A sum of squares for a cluster–Ising model on a wheel with five spokes

Each site has a spin ½ with Pauli matrices X, Y, Z, and a string is a product of these. Enclose the lowest eigenvalue E₀ of
  (a) H = −4X₁Z₂Z₅Z₆ − 4Z₁X₂Z₃Z₆ − 4Z₂X₃Z₄Z₆ − 4Z₃X₄Z₅Z₆ − 4Z₁Z₄X₅Z₆ − 4Z₁Z₂Z₃Z₄Z₅X₆ + 3Z₁Z₂ + 3Z₁Z₅ + 2Z₁Z₆ + 3Z₂Z₃ + 2Z₂Z₆ + 3Z₃Z₄ + 2Z₃Z₆ + 3Z₄Z₅ + 2Z₄Z₆ + 2Z₅Z₆
  (b) H = −X₁Z₂Z₅Z₆ − Z₁X₂Z₃Z₆ − Z₂X₃Z₄Z₆ − Z₃X₄Z₅Z₆ − Z₁Z₄X₅Z₆ − Z₁Z₂Z₃Z₄Z₅X₆ − 3X₁X₂ − 3X₁X₅ − X₁X₆ − 3X₂X₃ − X₂X₆ − 3X₃X₄ − X₃X₆ − 3X₄X₅ − X₄X₆ − X₅X₆

Bounds are rounded outwards (lower ones down, upper ones up). Unless stated otherwise, percentages come from the rounded numbers as printed.

(a) Giving each term its own lowest eigenvalue, E₀ ≥ −49. The aim is to write the energy as a constant plus squares A†A, whose means cannot be negative. H is unchanged by the site permutations (1 2 3 4 5) and (1 2)(3 5). Average the ground state over the group that these generate, and write ≃ between operators that then have equal means. Then H ≃ −20Z₁X₂Z₃Z₆ − 4Z₁Z₂Z₃Z₄Z₅X₆ + 15Z₁Z₂ + 10Z₁Z₆. In A†A, two strings with real coefficients leave a cross term only if they commute, and a relative factor i reverses that. Take
  A₁ = 3 + 11Z₃Z₄ − Z₄Z₅ − iZ₂Y₃Z₄ − 9iZ₂Y₃Z₆ + 2Z₂X₃ + 3Z₂Z₄
    A₁†A₁ = 226 + 70Z₃Z₄ − 6Z₄Z₅ − 10Z₂X₃ + 18Z₂Z₄ − 22Z₃Z₅ − 198Z₂X₃Z₄Z₆ + 66Z₂Z₃ − 4Z₂X₃Z₄Z₅ − 6Z₂Z₅ + 18Z₄Z₆ + 36Z₃Z₆ + 12X₃Z₄ ≃ 226 + 130Z₁Z₂ + 2Z₁X₂ − 10Z₁Z₃ − 198Z₁X₂Z₃Z₆ − 4Z₁Z₂X₃Z₄ + 54Z₁Z₆
  A₂ = 5 − 5Z₁Z₂Z₃Z₄Z₅X₆ + 2Z₁Z₆ + Z₂Z₆ + 2Z₄Z₆ + 4Z₅Z₆
    A₂² = 75 − 50Z₁Z₂Z₃Z₄Z₅X₆ + 20Z₁Z₆ + 10Z₂Z₆ + 20Z₄Z₆ + 40Z₅Z₆ + 4Z₁Z₂ + 8Z₁Z₄ + 16Z₁Z₅ + 4Z₂Z₄ + 8Z₂Z₅ + 16Z₄Z₅ ≃ 75 − 50Z₁Z₂Z₃Z₄Z₅X₆ + 90Z₁Z₆ + 36Z₁Z₂ + 20Z₁Z₃
Let W = 2A₁†A₁ + A₂², and compare it with the energy term by term:
operator | coefficient in W | in 20H
Z₁X₂Z₃Z₆ | 2·(−198) = −396 | −400
Z₁Z₂Z₃Z₄Z₅X₆ | −50 | −80
Z₁Z₂ | 2·130 + 36 = 296 | 300
Z₁Z₆ | 2·54 + 90 = 198 | 200
Z₁X₂ | 2·2 = 4 | 0
Z₁Z₃ | 2·(−10) + 20 = 0 | 0
Z₁Z₂X₃Z₄ | 2·(−4) = −8 | 0
1 | 2·226 + 75 = 527 | 0
So 20H ≃ W − 527 − 4Z₁X₂Z₃Z₆ − 30Z₁Z₂Z₃Z₄Z₅X₆ + 4Z₁Z₂ + 2Z₁Z₆ − 4Z₁X₂ + 8Z₁Z₂X₃Z₄. As ⟨W⟩ ≥ 0 and no string's mean exceeds 1 in size, E₀ ≥ (−527 − 4 − 30 − 4 − 2 − 4 − 8)/20 = −28.95.

For an upper bound, start from the state with Z₁Z₂Z₃Z₄Z₅X₆ = Z₁X₂Z₃Z₆ = Z₂X₃Z₄Z₆ = Z₁Z₄X₅Z₆ = X₁Z₂Z₅Z₆ = Z₃X₄Z₅Z₆ = 1. With c = cos θ and s = sin θ, U = exp(iθG/2) has U†PU = cP + i·sPG if P anticommutes with G. Apply U in turn for
  G = Y₁Z₅Z₆, c₁ = 12/13, s₁ = −5/13
  G = Z₄Y₅Z₆, c₂ = 12/13, s₂ = −5/13
  G = Z₃Y₄Z₆, c₃ = 12/13, s₃ = −5/13
  G = Y₃Z₄Z₆, c₄ = 12/13, s₄ = −5/13
Only products of the fixed strings have nonzero means in the starting state, so ⟨X₁Z₂Z₅Z₆⟩ = c₁c₂ = 144/169, ⟨Z₁X₂Z₃Z₆⟩ = c₁c₄ = 144/169, ⟨Z₂X₃Z₄Z₆⟩ = c₄ = 12/13, ⟨Z₃X₄Z₅Z₆⟩ = c₃ = 12/13, ⟨Z₁Z₄X₅Z₆⟩ = c₂c₃ = 144/169, ⟨Z₁Z₂Z₃Z₄Z₅X₆⟩ = 1, ⟨Z₁Z₂⟩ = s₁ = −5/13, ⟨Z₁Z₅⟩ = s₂ = −5/13, ⟨Z₁Z₆⟩ = ⟨Z₂Z₆⟩ = ⟨Z₃Z₆⟩ = ⟨Z₄Z₆⟩ = ⟨Z₅Z₆⟩ = 0, ⟨Z₂Z₃⟩ = s₄ = −5/13, ⟨Z₃Z₄⟩ = s₁s₂s₃s₄ = 625/28561, ⟨Z₄Z₅⟩ = s₃ = −5/13. This gives ⟨H⟩ = −4·(144/169) − 4·(144/169) − 4·(12/13) − 4·(12/13) − 4·(144/169) − 4 + 3·(−5/13) + 3·(−5/13) + 3·(−5/13) + 3·(625/28561) + 3·(−5/13) ≤ −26.1592.

Hence −28.95 ≤ E₀ ≤ −26.1592, a gap of 11% of the trial energy's depth below the spectrum's mean (at 0). Numerically (uncertified) E₀ ≈ −27.1923, so the lower bound has 63% of the slack. Of the unrounded lower bound's slack in the ground state, in shares rounded to add up, the squares in turn hold 22%, 26%, and the leftover terms 52%.

(b) Term by term, E₀ ≥ −26. Average as before. Then H ≃ −5Z₁X₂Z₃Z₆ − Z₁Z₂Z₃Z₄Z₅X₆ − 15X₁X₂ − 5X₁X₆. Take
  A₁ = 1 − 5X₃X₄ − iZ₂Y₄Z₆ + iY₂Z₅Z₆ + 4X₂X₄
    A₁†A₁ = 44 − 10X₃X₄ + 8X₂X₄ − 10Z₂X₃Z₄Z₆ − 40X₂X₃ − 8Z₂X₄Z₅Z₆ ≃ 44 − 50X₁X₂ + 8X₁X₃ − 10Z₁X₂Z₃Z₆ − 8Z₁X₂Z₄Z₆
  A₂ = 5 − 5Z₁Z₄X₅Z₆ + 5iZ₁Y₄Z₆ − 4X₂X₄
    A₂†A₂ = 91 − 50Z₁Z₄X₅Z₆ − 40X₂X₄ − 50X₄X₅ + 40Z₁X₂Z₄Z₆ ≃ 91 − 50Z₁X₂Z₃Z₆ − 40X₁X₃ − 50X₁X₂ + 40Z₁X₂Z₄Z₆
  A₃ = 5 − Z₁Z₂Z₃Z₄Z₅X₆ − X₂X₆ − 4X₄X₆
    A₃² = 43 − 10Z₁Z₂Z₃Z₄Z₅X₆ − 10X₂X₆ − 40X₄X₆ + 8X₂X₄ ≃ 43 − 10Z₁Z₂Z₃Z₄Z₅X₆ − 50X₁X₆ + 8X₁X₃
Let W = 5A₁†A₁ + A₂†A₂ + 2A₃²:
operator | in W | in 20H
Z₁X₂Z₃Z₆ | 5·(−10) − 50 = −100 | −100
Z₁Z₂Z₃Z₄Z₅X₆ | 2·(−10) = −20 | −20
X₁X₂ | 5·(−50) − 50 = −300 | −300
X₁X₆ | 2·(−50) = −100 | −100
X₁X₃ | 5·8 − 40 + 2·8 = 16 | 0
Z₁X₂Z₄Z₆ | 5·(−8) + 40 = 0 | 0
1 | 5·44 + 91 + 2·43 = 397 | 0
So 20H ≃ W − 397 − 16X₁X₃. Thus E₀ ≥ (−397 − 16)/20 = −20.65.

For an upper bound, take the uniform mixture with X₁X₂ = X₂X₃ = X₁X₅ = X₄X₅ = X₅X₆ = 1. Only products of the fixed strings have nonzero means, so ⟨X₁Z₂Z₅Z₆⟩ = ⟨Z₁X₂Z₃Z₆⟩ = ⟨Z₂X₃Z₄Z₆⟩ = ⟨Z₃X₄Z₅Z₆⟩ = ⟨Z₁Z₄X₅Z₆⟩ = ⟨Z₁Z₂Z₃Z₄Z₅X₆⟩ = 0, ⟨X₁X₆⟩ = ⟨X₂X₆⟩ = ⟨X₃X₄⟩ = ⟨X₃X₆⟩ = ⟨X₄X₆⟩ = 1. This gives ⟨H⟩ = −3 − 3 − 1 − 3 − 1 − 3 − 1 − 3 − 1 − 1 = −20.

Hence −20.65 ≤ E₀ ≤ −20, a gap of 3.3% of the trial energy's depth below the spectrum's mean (at 0). Numerically E₀ ≈ −20.2685, so the lower bound has 59% of the slack. The squares hold 79%, 12%, 8%, and the leftover terms 1%.